Hydrogen at the focus of a hard spheroid

Let r₁ and r₂ be the distances from z = −3 and z = 3 on the axis. An electron is kept to r₁ + r₂ < 30, with ψ = 0 on the boundary and H = −½∇² − 1/r₂, in atomic units. Enclose E, the lowest level with L_z = 2, in the 3D continuum.

Bounds are rounded outwards (lower ones down, upper ones up), as are the least and greatest ratios before they are added. Gaps come from the printed numbers.

Removing the wall gives E ≥ −1/18. The ball of radius 12 about the nucleus fits inside, so a local-energy bound in it gives E ≤ −0.03124. The ball of radius 18 contains the cavity, so a local-energy bound in it gives E ≥ −0.05234.

With ξ, η = (r₁ ± r₂)/6 and ψ = (x + iy)² f(ξ)g(η), 2r₁r₂(H − ε)ψ/ψ = α(ξ) + β(η), where
  αf = (1 − ξ²)f″ − 6ξf′ − (18εξ² + 6ξ)f,
  βg = (η² − 1)g″ + 6ηg′ + (18εη² − 6η)g.
For positive f and g that vanish at the wall, min α + min β ≥ 0 proves E ≥ ε, and max α + max β ≤ 0 proves E ≤ ε, since (H − ε)ψ/ψ then has one sign (Barta). Put ξ = 1 + 4t in f and η = 1 − 2t in g, with derivatives in t from now on. When a quotient's numerator and denominator are expanded in t^j(1 − t)^(n − j), it is a weighted mean of the ratios of their coefficients.

At ε = −0.06:
  αf = −(½t + t²)f″ − (1.5 + 6t)f′ − (4.92 + 15.36t − 17.28t²)f, and a finite α needs f″(1) = −5f′(1),
  f = (1 − t)(44 − 137t + 193t² − 149t³ + 62t⁴ − 11t⁵) = 44 − 181t + 330t² − 342t³ + 211t⁴ − 73t⁵ + 11t⁶,
  α = (55.02 + 35.7t − 102.42t² − 940.26t³ + 2658.64t⁴ − 2746.92t⁵ + 1240.32t⁶ − 190.08t⁷)/(44 − 137t + 193t² − 149t³ + 62t⁴ − 11t⁵),
  with ratios 55.02/44 ≈ 1.250, 420.84/171 ≈ 2.461, 1267.2/295 ≈ 4.296, 1008.84/301 ≈ 3.352, 513.1/196 ≈ 2.618, 254.16/80 ≈ 3.177, 48.6/19 ≈ 2.558, 10/2 ≈ 5.000.
  βg = −(t − t²)g″ − (3 − 6t)g′ − (7.08 − 16.32t + 4.32t²)g,
  g = 15 − 30t + 28t² − 14t³ + 3t⁴,
  β = (−16.2 + 53.2t − 150.64t² + 277.68t³ − 262.68t⁴ + 109.44t⁵ − 12.96t⁶)/(15 − 30t + 28t² − 14t³ + 3t⁴),
  with ratios −16.2/15 ≈ −1.080, −44/60 ≈ −0.733, −127.64/103 ≈ −1.239, −116.88/98 ≈ −1.193, −44.48/54 ≈ −0.824, −16.64/16 ≈ −1.040, −2.16/2 ≈ −1.080.
Since 1.25 − 1.24 > 0, E ≥ −0.06.

At ε = −0.03:
  αf = −(½t + t²)f″ − (1.5 + 6t)f′ − (5.46 + 19.68t − 8.64t²)f,
  f = (1 − t)(44 − 94t + 85t² − 38t³ + 7t⁴) = 44 − 138t + 179t² − 123t³ + 45t⁴ − 7t⁵,
  α = (−33.24 − 33.68t + 501.48t² − 1129.98t³ + 1094.02t⁴ − 466.08t⁵ + 60.48t⁶)/(44 − 94t + 85t² − 38t³ + 7t⁴),
  with ratios −33.24/44 ≈ −0.755, −233.12/170 ≈ −1.371, −165.52/275 ≈ −0.602, −125.66/242 ≈ −0.519, −122.44/123 ≈ −0.995, −29.9/34 ≈ −0.879, −7/4 ≈ −1.750.
  βg = −(t − t²)g″ − (3 − 6t)g′ − (6.54 − 14.16t + 2.16t²)g,
  g = 5 − 6t + 2t²,
  β = (−14.7 + 58.04t − 80.84t² + 41.28t³ − 4.32t⁴)/(5 − 6t + 2t²),
  with ratios −14.7/5 ≈ −2.940, −0.76/14 ≈ −0.054, 5.08/14 ≈ 0.363, −5.08/6 ≈ −0.847, −0.54/1 ≈ −0.540.
Since −0.51 + 0.37 < 0, E ≤ −0.03.

Polynomials fitted to flatten α and β do better, and are checked exactly. Numerical solutions guide the fits and each ε. The ranges are taken at ε ≈ E, and gaps are relative to the free level's binding 1/18. Degrees 2, 3 and 4 gave no enclosure.
degree | range of α | range of β | lower | upper | relative gap | seconds
6 | 0.19 | 3.8e-4 | −0.0460 | −0.0437 | 0.041 | 0.2
8 | 0.0048 | 1.7e-6 | −0.044452 | −0.044410 | 7.6e-4 | 0.2
11 | 5.4e-6 | 2.0e-10 | −0.044430613 | −0.044430565 | 8.6e-7 | 0.2
α and β approach the separation constants 0.9617 and −0.9617 (uncertified).

Varying the wall's ξ:
wall's ξ | lower | upper
3.8 | −0.017098 | −0.017097
5 | −0.044431 | −0.044430
6.6 | −0.053438 | −0.053437
8.2 | −0.055211 | −0.055210